Sharing out the kinetic energy in H₅⁴⁺ as an uneven chain

Nuclei 1–5, each of charge 1, are fixed on the z axis at 0, 0.9, 2.1, 2.7 and 3.9. An electron in ℝ³, at distances r₁, …, r₅ from them, has H = −½Δ − 1/r₁ − … − 1/r₅ in atomic units. How well do fragments of fewer than 5 nuclei bound its ground energy E from below?

Bounds are rounded outwards (lower ones down, upper ones up). Gaps, and the percentages of them closed, come from the printed bounds.

The point group is C∞v, and no two sites are equivalent. The distances are
site | to 1 | to 2 | to 3 | to 4 | to 5
1 | 0 | 0.9 | 2.1 | 2.7 | 3.9
2 | 0.9 | 0 | 1.2 | 1.8 | 3
3 | 2.1 | 1.2 | 0 | 0.6 | 1.8
4 | 2.7 | 1.8 | 0.6 | 0 | 1.2
5 | 3.9 | 3 | 1.8 | 1.2 | 0

If H is an average of Hamiltonians with charges on fewer sites, E is at least the average of their ground energies, since H's ground state is a trial state for each of these fragments. Single atoms do best with charge 5 each and the weights 1/5, 1/5, 1/5, 1/5 and 1/5, which gives E ≥ −12.5. For more sites, a search with linear programs picks weights, and charges in steps of 0.5. Beyond pairs it skips some sets of sites, favouring the most spread out. Pairs are certified in spheroidal coordinates, larger fragments by Birman–Schwinger.

With nearest-neighbour pairs:
−½Δ − 3/r₁ − 3/r₂ (sites 0.9 apart) ≥ −8.623, weight 1/3
−½Δ − 3/r₃ ≥ −4.5, weight 1/3
−½Δ − 3/r₄ − 3/r₅ (sites 1.2 apart) ≥ −7.520, weight 1/3
The charges add up: (1/3)(3) = 1 on {1}; (1/3)(3) = 1 on {2}; (1/3)(3) = 1 on {3}; (1/3)(3) = 1 on {4}; (1/3)(3) = 1 on {5}. So E ≥ −(1/3)(8.623) − (1/3)(4.5) − (1/3)(7.520) ≥ −6.881.

With all pairs:
−½Δ − 2.5/r₁ − 2.5/r₃ (sites 2.1 apart) ≥ −4.444, weight 1/5
−½Δ − 2.5/r₁ − 2.5/r₄ (sites 2.7 apart) ≥ −4.094, weight 1/5
−½Δ − 2.5/r₂ − 2.5/r₄ (sites 1.8 apart) ≥ −4.727, weight 1/5
−½Δ − 2.5/r₂ − 2.5/r₅ (sites 3 apart) ≥ −3.983, weight 1/5
−½Δ − 2.5/r₃ − 2.5/r₅ (sites 1.8 apart) ≥ −4.727, weight 1/5
The charges add up: (1/5)(2.5) + (1/5)(2.5) = 1 on {1}; (1/5)(2.5) + (1/5)(2.5) = 1 on {2}; (1/5)(2.5) + (1/5)(2.5) = 1 on {3}; (1/5)(2.5) + (1/5)(2.5) = 1 on {4}; (1/5)(2.5) + (1/5)(2.5) = 1 on {5}. So E ≥ −(1/5)(4.444) − (1/5)(4.094) − (1/5)(4.727) − (1/5)(3.983) − (1/5)(4.727) ≥ −4.395.

With triples:
−½Δ − 0.5/r₁ − 1.5/r₂ − 2/r₄ (sites 0.9, 2.7, 1.8 apart) ≥ −3.122, weight 1/3
−½Δ − 1/r₁ − 1.5/r₂ − 2/r₄ ≥ −3.413, weight 1/6
−½Δ − 2/r₁ − 2/r₃ − 2/r₅ (sites 2.1, 3.9, 1.8 apart) ≥ −4.149, weight 1/3
−½Δ − 1.5/r₂ − 2/r₃ − 2/r₅ (sites 1.2, 3, 1.8 apart) ≥ −4.425, weight 1/6
The charges add up: (1/3)(0.5) + (1/6)(1) + (1/3)(2) = 1 on {1}; (1/3)(1.5) + (1/6)(1.5) + (1/6)(1.5) = 1 on {2}; (1/3)(2) + (1/6)(2) = 1 on {3}; (1/3)(2) + (1/6)(2) = 1 on {4}; (1/3)(2) + (1/6)(2) = 1 on {5}. So E ≥ −(1/3)(3.122) − (1/6)(3.413) − (1/3)(4.149) − (1/6)(4.425) ≥ −3.730.

With quadruples:
−½Δ − 2/r₁ − 1/r₂ − 2/r₃ − 2/r₅ (sites 0.9, 2.1, 3.9, 1.2, 3, 1.8 apart) ≥ −5.092, weight 5/29
−½Δ − 1/r₁ − 1.5/r₂ − 2/r₄ (sites 0.9, 2.7, 1.8 apart) ≥ −3.413, weight 1/29
−½Δ − 1.5/r₁ − 1.5/r₂ − 2/r₄ − 1/r₅ (sites 0.9, 2.7, 3.9, 1.8, 3, 1.2 apart) ≥ −4.345, weight 4/29
−½Δ − 1.5/r₁ − 1/r₃ − 1/r₄ − 0.5/r₅ (sites 2.1, 2.7, 3.9, 0.6, 1.8, 1.2 apart) ≥ −2.653, weight 8/29
−½Δ − 1.5/r₂ − 1/r₃ − 1/r₄ − 1/r₅ (sites 1.2, 1.8, 3, 0.6, 1.8, 1.2 apart) ≥ −3.431, weight 11/29
The charges add up: (5/29)(2) + (1/29)(1) + (4/29)(1.5) + (8/29)(1.5) = 1 on {1}; (5/29)(1) + (1/29)(1.5) + (4/29)(1.5) + (11/29)(1.5) = 1 on {2}; (5/29)(2) + (8/29)(1) + (11/29)(1) = 1 on {3}; (1/29)(2) + (4/29)(2) + (8/29)(1) + (11/29)(1) = 1 on {4}; (5/29)(2) + (4/29)(1) + (8/29)(0.5) + (11/29)(1) = 1 on {5}. So E ≥ −(5/29)(5.092) − (1/29)(3.413) − (4/29)(4.345) − (8/29)(2.653) − (11/29)(3.431) ≥ −3.629.

All 5 nuclei together, with 20 Sturmian shells each, give −3.5011 ≤ E ≤ −3.4996 in 2.6 s. Gaps are measured from −3.4996.
fragments | site sets tried | lower | gap/(−E) | previous gap closed | added time
atoms | 5 | −12.5 | 257% | – | –
nearest-neighbour pairs | 3 | −6.881 | 97% | 62% | 0.4 s
all pairs | 10 | −4.395 | 26% | 74% | 0.4 s
triples | 7 | −3.730 | 6.6% | 74% | 6.8 s
quadruples | 4 | −3.629 | 3.7% | 44% | 7.7 s

By weight, the chosen pairs are 2.28 apart, against 1.92 over all 10 pairs. Searching again without one pair takes −4.395 to −4.659 for {3,5}, −4.519 for {1,3}, −4.519 for {2,4}, −4.480 for {1,4} and −4.480 for {2,5}. The pair bound lets each fragment choose its own state, with these uncertified moments:
state | ⟨−½Δ⟩ | ⟨1/r⟩ at 1 | ⟨1/r⟩ at 2 | ⟨1/r⟩ at 3 | ⟨1/r⟩ at 4 | ⟨1/r⟩ at 5
{1,3}, charges 2.5, 2.5 | 2.78 | 1.45 | – | 1.45 | – | –
{1,4}, charges 2.5, 2.5 | 2.95 | 1.41 | – | – | 1.41 | –
{2,4}, charges 2.5, 2.5 | 2.73 | – | 1.49 | – | 1.49 | –
{2,5}, charges 2.5, 2.5 | 3.01 | – | 1.40 | – | – | 1.40
{3,5}, charges 2.5, 2.5 | 2.73 | – | – | 1.49 | – | 1.49
all 5 | 1.3 | 0.523 | 0.865 | 1.47 | 1.35 | 0.616
On average they pay 2.84 of kinetic energy for 7.24 of attraction, where the real state pays 1.3 for 4.8.

The nuclei repel by at least 6.991, so the −6.881 from nearest-neighbour pairs, unlike the atoms' bound, puts this geometry above −0.5, the energy of hydrogen and 4 distant bare nuclei.